Closed-form bounds for a 16-site piece of the square lattice in the Hubbard model

The sites, with one orbital each, lie on a square grid:

 1   2
 3   4   5   6
     7       8   9
    10  11  12  13
            14  15  16

The 19 nearest-neighbour bonds are 1–2, 3–4–5–6, 8–9, 10–11–12–13, 14–15–16, 1–3, 2–4, 4–7, 6–8, 7–10, 8–12, 9–13, 12–14 and 13–15. The Hamiltonian is H = −t Σ hᵢⱼ + U Σ nᵢ↑nᵢ↓, where hᵢⱼ = Σσ (c†ᵢσ cⱼσ + h.c.) hops along a bond. Here t = 1 and U = 4, so energies are in units of t.

We bracket E₀, the lowest energy of this finite lattice model with 16 electrons, from the bond graph and its spectrum. Working figures are rounded, while bounds come from interval arithmetic.

Bounds are rounded outwards (lower ones down, upper ones up), and working figures to the nearest. Gaps and percentages come from the printed bounds, and a percentage after “at least” is rounded down.

The graph is bipartite, with the nine sites 2, 3, 5, 7, 8, 11, 13, 14 and 16 on one sublattice and seven on the other, so by Lieb's theorem the ground state has spin 1. Its adjacency matrix A has two zero eigenvalues, and the others are ±x, where y = x² solves y⁷ − 19y⁶ + 134y⁵ − 443y⁴ + 726y³ − 562y² + 172y − 12 = 0. So x = 2.65964, 2.35222, 1.55301, 1.49138, 1.06971, 0.71852 and 0.31104. Dropping the repulsion gives E₀ ≥ −2Σx ≥ −20.312.

At half filling the repulsion equals 2Σ(nᵢ − 1)². Give each site all of its repulsion and half of each hop. Its d neighbours act as one orbital with hopping √d/2, so that star's lowest energy is 1 − √(1 + d). With one of degree 1, 10 of degree 2, three of degree 3 and two of degree 4, E₀ ≥ −0.4143 − 10×0.7321 − 3×1.0000 − 2×1.2361 = −13.2075.

Langer and Mattis's bound splits H − 16 by spin, into two copies of Tσ + Σsᵢ(nᵢσ − ½), where Tσ is one spin's hopping and sᵢ = 2nᵢ,−σ − 1 = ±1 is conserved. With s the diagonal matrix of those signs, each is at least −½tr√(A² + 1 − (As + sA)). Changing sign on one sublattice reverses only the last term, so by concavity it can be dropped:
E₀ ≥ 16 − tr√(A² + 1) ≈ 16 − 2(2.8414 + 2.5560 + 1.8471 + 1.7956 + 1.4643 + 1.2314 + 1.0473) − 2×1 = −11.5662, and the certified bound is E₀ ≥ −11.567.

For upper bounds, let the two spins fill the negative levels of −A with opposite staggered potentials ±Δ. At Δ = 1.5, with ω = √(x² + Δ²), each eigenvalue ±x contributes −x²/ω to the hopping energy and Δ/ω to the total staggered moment.

x | eigenvalues | ω | x²/ω | Δ/ω
2.65964 | 2 | 3.053 | 2.317 | 0.491
2.35222 | 2 | 2.790 | 1.983 | 0.538
1.55301 | 2 | 2.159 | 1.117 | 0.695
1.49138 | 2 | 2.115 | 1.052 | 0.709
1.06971 | 2 | 1.842 | 0.621 | 0.814
0.71852 | 2 | 1.663 | 0.310 | 0.902
0.31104 | 2 | 1.532 | 0.063 | 0.979
0.00000 | 2 | 1.500 | 0.000 | 1.000

The hopping energy is −14.926, and the moment per site is m = 0.7660. Each site's double occupancy is (1 − mᵢ²)/4, and uneven moments only lower the total, so this spin-density wave's repulsion is at most 16(1 − m²) ≈ 6.612, and E₀ ≤ −8.314. A self-consistent unrestricted determinant reaches −8.366, with |n↑ − n↓| = 0.88 (16), 0.82 (2, 3), 0.81 (14), 0.80 (1, 9), 0.78 (5, 7, 11), 0.77 (6, 10), 0.75 (13), 0.71 (8), 0.70 (15), 0.66 (12) and 0.64 (4) on the sites in brackets.

A product of singlets puts the two-electron ground state on 1–3, 4–7, 6–8, 9–13, 10–11, 12–14 and 15–16 (2 − √8 = −0.8284 each), and leaves one electron on each of sites 2 and 5. The other 12 bonds average to zero, so E₀ ≤ −5.798.

With the unrestricted determinant, −11.567 ≤ E₀ ≤ −8.366, a gap of 38% of that state's binding energy from separate sites. A matrix-product state of bond dimension 200 reaches −9.690, so at least 41% of that gap is on the upper side. Redoing the closed-form constructions at other U gives:

U | E₀ ≥ | ≤ spin-density wave | ≤ product of singlets | gap to the best of these
0.5 | −18.679 | −18.351 | −12.358 | 1.8%
1 | −17.261 | −16.428 | −10.930 | 5.1%
2 | −14.922 | −12.923 | −8.652 | 15%
8 | −7.720 | −4.574 | −3.304 | 69%
16 | −4.441 | −2.351 | −1.723 | 89%